How low can the lattice energy of rigid-ion Cs₂ZrF₆ be, over all crystal structures?

Ions are modelled as classical hard spheres with central point charges: Cs⁺ of radius 1.7 Å, Zr⁴⁺ of radius 0.75 Å and F⁻ of radius 1.35 Å. Two ions that don't overlap have the energy Z_i Z_j/r, with r in Å, so the unit is e²/(4πε₀ Å), about 14.4 eV. The radii only define a model, which needn't reproduce a real compound. Bound E₀, the infimum of the Ewald energy per formula unit over all periodic arrangements with the composition Cs₂ZrF₆, at any density and with any cell.

Bounds are rounded outwards (lower ones down, upper ones up), and the separate crystals' energies up. Gaps come from the printed bounds, as does the final percentage saved, which is rounded up.

Onsager spreads each charge over its ion's surface. By Newton's theorem no pair energy changes, and the total with the self-energies Z²/(2R) is a nonnegative field energy. So E₀ ≥ −(2/1.7 + 16/0.75 + 6/1.35)/2 ≈ −(1.1765 + 21.3333 + 4.4444)/2 ≥ −13.48. Shells of like sign may overlap, since that only lowers their repulsion. So the cations' shells can grow by δ if the anions' shrink by δ. The best δ solves 2/(1.7 + δ)² + 16/(0.75 + δ)² = 6/(1.35 − δ)², and δ = 0.56 gives E₀ ≥ −(2/2.26 + 16/1.31 + 6/0.79)/2 ≈ −(0.885 + 12.2137 + 7.5949)/2 ≥ −10.35.

The contact distances are Cs–Cs 3.4, Cs–Zr 2.45, Cs–F 3.05, Zr–Zr 1.5, Zr–F 2.1, F–F 2.7, and the radius ratios are 1.26 and 0.56. Each structure type (or its antitype) below has its free parameters tuned within a range and is shrunk until ions touch. Only the nearest shells are listed.
type | F around Cs | F around Zr | touching, to 0.5% | volume (Å³) | E, at most
K₂PtCl₆ | 12 at 3.45, 12 at 5.69 | 6 at 2.10, 24 at 5.59 | Zr–F | 230 | −7.637
The first is Fm-3m with a = 9.722, Cs at (1/4, 1/4, 1/4), Zr at (0, 0, 0), F at (0.216, 0, 0). Separate crystals, 2 CsF (CsCl type, −0.5779 each) + ZrF₄ (SnF₄ type, −6.6276), give −7.783, which is lower.
The K₂PtCl₆ type lies 2.713 above the better smearing bound. No shells overlap in it, so all of that is field energy.

More generally, replace each pair energy by a smooth h_ij(r) that is no larger beyond contact. If the matrix of Fourier transforms ĥ_ij(k) is positive semidefinite, the sum of h over all pairs and self-pairs is a sum of squares over k, so E₀ ≥ −[2h_CsCs(0) + h_ZrZr(0) + 6h_FF(0)]/2. A semidefinite program takes h_ij as a Gaussian-smoothed pair energy plus a polynomial in r² times a Gaussian, and interval arithmetic verifies it. Its dual is the relaxed optimum, a set of neighbour shells (uncertified, and counted only above 0.02 neighbours) that no crystal need have. Gaps are relative to the best lattice energy found.
method | F touching Cs | F touching Zr | h_CsCs(0), h_ZrZr(0), h_FF(0) | lower bound | gap | seconds (per Gaussian width)
ionic radii | – | – | 0.588, 21.333, 0.741 | −13.48 | 73% | –
shifted radii | – | – | 0.442, 12.214, 1.266 | −10.35 | 33% | –
degree 3 | 3.37 | 13.4 | 0.3895, 9.0117, 1.4153 | −9.15 | 18% | 1.3
degree 7 | 2.67 | 11.3 | 0.373, 9.140, 1.277 | −8.774 | 13% | 2.4
degree 15 | 2.55 | 11.1 | 0.3705, 9.1712, 1.2635 | −8.747 | 12% | 4.4
degree 23 | 2.54 | 11.1 | 0.3705, 9.1707, 1.2630 | −8.745 | 12% | 8.7
So −8.745 ≤ E₀ ≤ −7.783.

nearest shells | relaxed optimum | K₂PtCl₆ type
Cs around Cs | 7.37 at 8.06 | 6 at 4.86, 12 at 6.87
Zr around Cs | 2.25 at 4.77, 1.14 at 7.07 | 4 at 4.21, 12 at 8.06
F around Cs | 2.54 at 3.05, 5.3 at 4.86 | 12 at 3.45, 12 at 5.69
Zr around Zr | 11.6 at 3.85, 1.26 at 4.70 | 12 at 6.87, 6 at 9.72
F around Zr | 11.1 at 2.10, 30.2 at 3.88 | 6 at 2.10, 24 at 5.59
F around F | 11.7 at 2.70, 13.6 at 4.10 | 4 at 2.97, 4 at 3.90
Without the hard cores between like charges, the bound falls to −9.31, and the optimum has F–F pairs at 2.11.

So forming Cs₂ZrF₆ from the separate crystals above can save at most 13% of their lattice energy.